Quantum bond vibrations in a C₁₂H₁₀ skeleton with one five-membered ring and one seven-membered ring

In a Su–Schrieffer–Heeger model without Coulomb terms, 12 π electrons in all, each of spin ½, move on 12 carbon atoms, bonded along 1–2–3–4–5–6–7–8–9–10–4, 3–12–11–5. The one-electron matrix h has −t on each of the 13 bonds, and each t is the coordinate of its own untruncated oscillator, with the potential (t − 1)²/κ and the quantum ω. In units of an unstrained bond's hopping, κ = 0.6 and ω = 0.1. Enclose the ground energy E, counted from the free oscillators' zero-point energy.

Bounds are rounded outwards (lower ones down, upper ones up), and both terms of a bond's energy are rounded so as to lower it. The tables' gaps come from the printed numbers.

At t = 1, det(x + h) = x¹² − 13x¹⁰ + 61x⁸ − 2x⁷ − 128x⁶ + 8x⁵ + 119x⁴ − 6x³ − 43x² + 4. The occupied Hückel levels are −2.380, −1.743, −1.435, −1.171, −0.829, −0.355, which before rounding give −15.825. A Lewis structure that doubles 1–2, 3–12, 4–10, 5–11, 6–7, 8–9, at t = 1.6, gives E ≤ −6·2.6 = −15.6.

At any geometry the electrons' energy is at least −tr|X|, with X = h − μ, and tr|X| ≤ tr(A + XA⁻¹X)/2 for every matrix A > 0. That is quadratic in the t's, so H lies above a set of softened harmonic oscillators. For μ = 0 and a diagonal A, each atom adds −A/2. A bond gains −ct², with c the mean of 1/A on its two atoms, and its ground energy is −c/(1 − κc) + (ω/2)(√(1 − κc) − 1).
A = 2.1, as in McClelland's bound, gives E ≥ −12·1.05 − 13(0.6667 + 0.0078) = −21.3685. Better, take A = 1.5 on the one atom with one bond, 2 on the eight atoms with two bonds and 2.4 on the three atoms with three bonds:
one bond of type 1–2: c = 7/12, 1 − κc = 13/20, energy −0.8975 − 0.0097
five bonds of type 2–2: c = 1/2, 1 − κc = 7/10, energy −0.7143 − 0.0082
five bonds of type 2–3: c = 11/24, 1 − κc = 29/40, energy −0.6322 − 0.0075
two bonds of type 3–3: c = 5/12, 1 − κc = 3/4, energy −0.5556 − 0.0067
So E ≥ −(1·1.5 + 8·2 + 3·2.4)/2 − 1·0.9072 − 5·0.7225 − 5·0.6397 − 2·0.5623 = −21.1928.

From above, relaxing the bonds to t = 1 + κp, with p the bond order, moves the levels to −3.18, −2.40, −1.99, −1.66, −1.15, −0.55, at an elastic cost of 3.015. From the unrounded levels, that determinant gives E ≤ −18.826, and mixing in states with one phonon and one electron–hole pair gives E ≤ −18.865 (20 ms). The unrounded levels' HOMO–LUMO gap goes from 0.754 to 1.112. The tables give upper minus lower bound relative to the upper bound's gain over Hückel, here 3.040. The choice A = |X|, with μ at the Fermi level, makes the inequality exact at one geometry. At the relaxed one its diagonal is 1.43, 1.89, 2.03, 2.04, 2.07, 1.73, 1.81, 1.77, 1.81, 1.74, 1.75, 1.78. The first two rows are worked above, and each later bound is a separate certificate with a full matrix A.
A | E ≥ | gap
a number | −21.3685 | 82%
by number of bonds | −21.1928 | 77%
|X| with every t ≈ 1.36 | −19.114 | 8.2%
|X| at the relaxed geometry | −19.000 | 4.4%
optimized (30 ms) | −18.997 | 4.3%

At the relaxed geometry the comparison potential touches the true one and is convex, so for classical nuclei that geometry is the global minimum (to 10⁻⁶ in energy). The optimized A leaves frequencies of 0.62, 0.65, 0.66, 0.68, 0.70, 0.72, 0.73, 0.77, 0.80, 0.82, 0.83, 0.84, 0.86 times ω. Against the determinant it loses 0.171, 1.9% of that in the potential's minimum and 98.1% in zero-point energy, while the phonon admixture gains 0.039. Uncertified:
bonds | Hückel p | relaxed t | mean t in the lower bound
1–2 | 0.89 | 1.55 | 1.55
2–3 | 0.44 | 1.23 | 1.23
3–4 | 0.54 | 1.33 | 1.33
3–12, 5–6 | 0.59 | 1.36 | 1.35
4–5 | 0.42 | 1.23 | 1.23
4–10 | 0.60 | 1.36 | 1.36
5–11 | 0.58 | 1.35 | 1.34
6–7 | 0.66 | 1.40 | 1.40
7–8, 8–9 | 0.64 | 1.38 | 1.38
9–10 | 0.66 | 1.40 | 1.39
11–12 | 0.68 | 1.41 | 1.41

one change | range of relaxed t | E ≥, relaxed A | E ≥, optimized A | E ≤ | gap
ω = 0.03 | as above | −18.879 | −18.879 | −18.838 | 1.4%
ω = 0.3 | as above | −19.346 | −19.319 | −18.933 | 12%
ω = 0.5 | as above | −19.692 | −19.624 | −18.990 | 20%
ω = 1 | as above | −20.557 | −20.333 | −19.103 | 38%
κ = 0.1 | 1.04 to 1.09 | −16.357 | −16.357 | −16.331 | 5.1%
κ = 0.2 | 1.08 to 1.18 | −16.887 | −16.887 | −16.838 | 4.8%
κ = 0.3 | 1.12 to 1.27 | −17.417 | −17.416 | −17.345 | 4.7%
κ = 1.2 | 1.40 to 2.13 | −22.169 | −22.152 | −21.913 | 3.9%
κ = 1.5 | 1.47 to 2.42 | unstable | −23.737 | −23.440 | 3.9%